15 to 56 nucleons held together by a nuclear force without exchange

N identical fermions move in the three-dimensional continuum at zero total momentum, with H = Σpᵢ²/2m + Σv(rᵢⱼ) over all pairs and v(r) = −32 exp(−(r/2)²). Units are MeV and fm, with ħ²/m = 41.47. They have four spin–isospin states. Bound the bottom E of the spectrum when these hold 4 + 4 + 4 + 3, 9 + 9 + 9 + 8 or 14 + 14 + 14 + 14 particles.

Bounds are rounded outwards (lower ones down, upper ones up), with each boson energy in the summary rounded up. Gaps come from the printed numbers.

Pairs. At zero total momentum H is the sum over pairs of ap² + v with a = 82.94/N (Hall–Post), so an even pair is above that operator's lowest even level, and an odd pair above its lowest odd one (0 if there is none). Even pairs outnumber odd ones by at most Σ(column − row) over the Young diagram whose columns are the spin populations.
Stars. H is also half the sum, over each choice of a central particle, of the others moving independently around it in ap² + v with a = 41.47/(N − 1) (Lévy-Leblond). They must fill its levels by Pauli's rule. Let Fₙ be the sum of the lowest n states; labels such as 1p count the levels within a partial wave. A spin state with n particles then contributes [(N − n)Fₙ + nFₙ₋₁]/2.
Upper bounds come from determinants of oscillator orbitals, the lowest being exp(−r²/2s), filled in the order x, y, z, xx, xy, xz, yy, …. With Q quanta, their internal kinetic energy is 41.47(Q + (3/2)(N − 1))/2s, and their potential energy is a sum of Talmi integrals Iₖ, the means of v in the densities r²ᵏ exp(−r²/2s). As v is concave in r², any tangent α + λr² lies above it, and that solvable problem bounds E from the same side (envelope theory).

N = 4 + 4 + 4 + 3. At a ≈ 5.529 the even and odd levels are at least −14.77 and −5.48. The diagram gives 0, so on average at least 52.5 of the 105 pairs are odd, and E ≥ 52.5 × (−14.77) + 52.5 × (−5.48) ≥ −1064. At a ≈ 2.962 the lowest states are at or above −18.84 (1s) and −11.14 (1p ×3), so E ≥ 16.5 F₄ + 12 F₃ + 1.5 F₂ = 16.5 × (−52.26) + 12 × (−41.12) + 1.5 × (−29.98) ≥ −1401. The determinant has Q = 11 and ⟨H⟩ = 663.52/s + (165/4)I₀ + 45I₁ + (75/4)I₂. At s = 0.693, I₀, I₁, … ≈ −20.48, −15.21, −11.30, so ⟨H⟩ ≈ 957.5 − 1741.1 and E ≤ −783. The tangent at r = 1.63 has α ≈ −27.41 and λ ≈ 4.117, so E ≤ 105α + 32√(1244.1λ) ≤ −587.

N = 9 + 9 + 9 + 8. At a ≈ 2.370 the even and odd levels are at least −20.09 and −12.99. The diagram gives −85, so at least 340 of the 595 pairs are odd, and E ≥ 255 × (−20.09) + 340 × (−12.99) ≥ −9540. At a ≈ 1.220 the lowest states are at or above −23.22 (1s), −17.78 (1p ×3), −13.18 (2s) and −12.70 (1d ×5), so E ≥ 39 F₉ + 27 F₈ + 4 F₇ = 39 × (−140.54) + 27 × (−127.84) + 4 × (−115.14) ≥ −9394. The determinant has Q = 50 and ⟨H⟩ = 2094.235/s + (1179/8)I₀ + (1917/8)I₁ + (377/8)I₂ + (819/8)I₃ + (117/2)I₄. At s = 0.408, I₀, I₁, … ≈ −24.222, −20.118, −16.709, −13.878, −11.527, so ⟨H⟩ ≈ 5133 − 11273 and E ≤ −6140. The tangent at r = 1.45 has α ≈ −28.862 and λ ≈ 4.7295, so E ≤ 595α + 101√(2902.9λ) ≤ −5338.

N = 14 + 14 + 14 + 14. At a ≈ 1.481 the even and odd levels are at least −22.39 and −16.49. The diagram gives −280, so at least 910 of the 1540 pairs are odd, and E ≥ 630 × (−22.39) + 910 × (−16.49) ≥ −29112. At a = 0.754 the lowest states are at or above −25.00 (1s), −20.58 (1p ×3), −16.66 (2s), −16.37 (1d ×5), −12.88 (2p ×3) and −12.39 (1f ×7), so E ≥ 84 F₁₄ + 28 F₁₃ = 84 × (−236.28) + 28 × (−223.89) ≥ −26117. The determinant has Q = 108 and ⟨H⟩ = (1580007/400)/s + ⟨V⟩. At s = 0.31, ⟨H⟩ ≈ 12742 − 30784 and E ≤ −18042. The tangent at r = 1.37 has α ≈ −29.4074 and λ ≈ 5.00389, so E ≤ 1540α + 190.5√(4644.64λ) ≤ −16245.

Summary. The first bound puts every pair in the even level. The gap is between the best lower bound and the upper one, relative to the size of the lower bound.
N | no Pauli rule | parity | stars | upper bound | gap
4 + 4 + 4 + 3 | −1551 | −1064 | −1401 | −783 | 26% (parity)
9 + 9 + 9 + 8 | −11954 | −9540 | −9394 | −6140 | 35% (stars)
14 + 14 + 14 + 14 | −34481 | −29112 | −26117 | −18042 | 31% (stars)
Subtracting the energy of a Gaussian state of as many bosons proves that antisymmetry costs at least −1064 + 1542 = 478 for N = 15, −9394 + 11937 = 2543 for N = 35 and −26117 + 34456 = 8339 for N = 56.